Handy–Bessis bounds for the potential 6r + 0.5r³ (five dimensions, ℓ = 3)

A particle in five dimensions has H = ½p² + V(r), with V = 6r + 0.5r³ and ħ = m = 1. Its angular momentum is ℓ = 3. Bound the lowest level of this sector, E₀.

Bounds, including derived ones, are rounded outwards (lower ones down, upper ones up). Widths and widening factors come from the printed numbers.

The reduced radial function u obeys −0.5u″ + Uu = Eu, with U = 10r⁻² + 6r + 0.5r³, and vanishes at the origin like r⁵. The lowest state has no node, so μₜ = ∫rᵗ Gu dr, with G = r⁵, are the moments of a positive measure. For a test function Gh, (H − E)Gh = GR with
  R = −0.5h″ − 5r⁻¹h′ + (0.5r³ + 6r − E)h.
At E = E₀, ∫GRu dr = 0. Taking h = rᵗ gives
  0.5μₜ₊₃ + 6μₜ₊₁ − Eμₜ − 0.5t(t + 9)μₜ₋₂ = 0
With μ₀ = 1, in terms of E, μ₁, μ₋₁ and μ₂,
  μ₃ = 2E − 12μ₁
  μ₄ = 2Eμ₁ + 10μ₋₁ − 12μ₂
  μ₅ = 22 − 24E + 144μ₁ + 2Eμ₂
  μ₆ = 4E² + 36μ₁ − 48Eμ₁ − 120μ₋₁ + 144μ₂

Their Hankel matrix must be positive, also when weighted by r⁻¹. For instance,
  μ₁μ₃ − μ₂² = 2Eμ₁ − 12μ₁² − μ₂² ≥ 0
  μ₂μ₄ − μ₃² = −4E² + 48Eμ₁ − 144μ₁² + 2Eμ₁μ₂ − 12μ₂² + 10μ₂μ₋₁ ≥ 0
Where that fails, some h has R > 0, which the integral above forbids at E₀. At E = 16.3,
  h = r⁵ + 100r⁴ − 1000r³ + 3660r² − 5984r + 3726
  h′ = 5r⁴ + 400r³ − 3000r² + 7320r − 5984
  h″ = 20r³ + 1200r² − 6000r + 7320
  R = 0.5r⁸ + 50r⁷ − 494r⁶ + 2413.7r⁵ − 10622r⁴ + 40088r³ − 98162r² + 137895.2r − 100993.8 + 29920r⁻¹
R is positive for r > 0, with minimum 4.7 at r ≈ 1.85. As h > 0 too, the local energy E + R/h exceeds E, and E₀ > 16.3 (Barta).
At E = 19,
  h = r⁷ − 100r⁵ + 680r⁴ − 1900r³ + 2324r² − 668r − 571.6
  h′ = 7r⁶ − 500r⁴ + 2720r³ − 5700r² + 4648r − 668
  h″ = 42r⁵ − 2000r³ + 8160r² − 11400r + 4648
  R = 0.5r¹⁰ − 44r⁸ + 321r⁷ − 1550r⁶ + 7086r⁵ − 24654r⁴ + 53258.2r³ − 65844r² + 43462.4r − 14703.6 + 3340r⁻¹
R is positive for r > 0, with minimum 1.5 at r ≈ 1.80. Here h changes sign at r ≈ 2.14. Kept only where h < 0, so that hR < 0, the test function is a trial state of energy below E, so E₀ < 19.
The table has the best bounds found as more moments are used, each with an exactly checked h. Diagonalization guides the search for E. The interval's width is relative to the first excitation energy in this sector, E₁ − E₀ ≈ 4.87.

moments up to | matrix size | E₀ | width | seconds
r⁴ | 3 | none | — | 0.06
r⁶ | 4 | ≥ 12.9 | — | 0.03
r⁸ | 5 | [16.5, 27.4] | 2.2 | 0.05
r¹⁰ | 6 | [17.17, 18.4] | 0.25 | 0.05
r¹² | 7 | [17.23, 17.346] | 0.024 | 0.05
r¹⁴ | 8 | [17.291, 17.3168] | 0.0053 | 0.08
r¹⁶ | 9 | [17.3120, 17.3168] | 9.9×10⁻⁴ | 0.08
r²⁰ | 11 | [17.31286, 17.312966] | 2.2×10⁻⁵ | 0.1
r²⁴ | 13 | [17.3129532, 17.31295424] | 2.1×10⁻⁷ | 0.1

With moments up to r¹²: leaving out the matrix weighted by r⁻¹ widens the interval to [17.23, 17.47], by a factor of 2.1. Any positive factor may multiply both the measure and the test function, which changes the recursion. With moments up to r¹², and factors scaled to the diagonalized state's size:

factor | E₀ | width
exp(−1.6r) | [17.306, 17.338] | 0.0066
exp(−4r) | [17.3111, 17.320] | 0.0018
exp(−10r) | [17.299, 17.49] | 0.039
exp(−0.5r²) | [17.3115, 17.31316] | 3.4×10⁻⁴
exp(−1.3r²) | [17.3129518, 17.3129561] | 8.8×10⁻⁷
exp(−3r²) | ≤ 17.62 | —

With the factor exp(−1.3r²),
  R = −0.5h″ + (2.6r − 5r⁻¹)h′ + (0.5r³ − 3.38r² + 6r + 14.3 − E)h
  0.5μₜ₊₃ − 3.38μₜ₊₂ + 6μₜ₊₁ + [1.3(2t + 11) − E]μₜ − 0.5t(t + 9)μₜ₋₂ = 0
At E = 17.309,
  h = r³ + 50r² − 109r + 429
  h′ = 3r² + 100r − 109
  h″ = 6r + 100
  R = 0.5r⁶ + 21.62r⁵ − 217.5r⁴ + 887.711r³ − 1994.47r² + 2600.581r − 1840.861 + 545r⁻¹
R is positive for r > 0, with minimum 0.19 at r ≈ 1.23. Also h > 0, so E₀ > 17.309.
At E = 17.32,
  h = r⁵ + 500r⁴ − 3000r³ + 3700r² − 400r − 22200
  h′ = 5r⁴ + 2000r³ − 9000r² + 7400r − 400
  h″ = 20r³ + 6000r² − 18000r + 7400
  R = 0.5r⁸ + 246.62r⁷ − 3184r⁶ + 14999.98r⁵ − 27016r⁴ − 1923r³ + 67702r² − 79032r + 26344 + 2000r⁻¹
R is positive for r > 0, with minimum 13 at r ≈ 1.73. Here h changes sign at r ≈ 4.85, so E₀ < 17.32.

moments up to | E₀ with this factor | width | seconds
r⁴ | none | — | 0.1
r⁶ | [17.3102, 17.45] | 0.029 | 0.04
r⁸ | [17.31256, 17.319] | 0.0013 | 0.04
r¹⁰ | [17.312941, 17.31317] | 4.7×10⁻⁵ | 0.05
r¹² | [17.3129518, 17.3129561] | 8.8×10⁻⁷ | 0.06
r¹⁴ | [17.3129532, 17.31295380] | 1.2×10⁻⁷ | 0.07

E₀ is concave in the coefficient of r³ in V, with slope ⟨r³⟩. The same method gives E₀ ≥ 17.1018939 at 0.44 and E₀ ≥ 17.5164805 at 0.56. The chords to E₀ ≤ 17.31295380 at 0.5 put ⟨r³⟩ in [3.39, 3.52], and diagonalization gives 3.45.

Perturbation theory about the Coulomb potential −20/r, whose lowest state is r⁵ exp(−4r), multiplies that state by 1 + h₁ + h₂ + …, with
  h₁ = (3072r − 693r² − 52r³ − 24r⁴)/768
  h₂ = (9753514785r² − 4601593500r³ + 215727960r⁴ − 63084672r⁵ + 42542080r⁶ + 3164160r⁷ + 645120r⁸)/1321205760
Its partial sums, of the terms as rounded, compare with the best bounds on E₀ as follows.

order | energy term | sum | (sum − nearer bound)/(E₁ − E₀)
0 and 1 | 4589/256 ≈ 17.926 | 17.926 | 0.13
2 | ≈ −1.205 | 16.721 | −0.12
3 | ≈ 1.646 | 18.367 | 0.22
4 | ≈ −5.345 | 13.022 | −0.88
5 | ≈ 32.638 | 45.660 | 5.8
6 | ≈ −265.298 | −219.638 | −49

Let E* be the lowest level for ℓ = 4. With test functions r⁶ exp(−1.3r²) h,
  R = −0.5h″ + (2.6r − 6r⁻¹)h′ + (0.5r³ − 3.38r² + 6r + 16.9 − E)h
  0.5μₜ₊₃ − 3.38μₜ₊₂ + 6μₜ₊₁ + [1.3(2t + 13) − E]μₜ − 0.5t(t + 11)μₜ₋₂ = 0
  μ₃ = −33.8 + 2E − 12μ₁ + 6.76μ₂
  μ₄ = (−142805 + 8450E − 75075μ₁ + 1250Eμ₁ + 7500μ₋₁ + 21061μ₂)/625
  μ₅ = (−17390295 + 1053050E − 10437675μ₁ + 211250Eμ₁ + 1267500μ₋₁ + 1601184μ₂ + 31250Eμ₂)/15625
At E = 19.826,
  h = r³ + 100r² − 197r + 808
  h′ = 3r² + 200r − 197
  h″ = 6r + 200
  R = 0.5r⁶ + 46.62r⁵ − 430.5r⁴ + 1674.734r³ − 3685.64r² + 4891.222r − 3664.208 + 1182r⁻¹
R is positive for r > 0, with minimum 0.049 at r ≈ 1.36. Also h > 0, so E* > 19.826.
At E = 20,
  h = r³ − 3r² − 10r − 60
  h′ = 3r² − 6r − 10
  h″ = 6r − 6
  R = 0.5r⁶ − 4.88r⁵ + 11.14r⁴ − 9.5r³ + 136.5r² − 376r + 225 + 60r⁻¹
R is positive for r > 0, with minimum 0.99 at r ≈ 1.53. Here h changes sign at r ≈ 6.19, so E* < 20.
Moments up to r¹⁴ put E* in [19.82921041, 19.82921071], and E* − E₀ in [2.51625661, 2.51625751].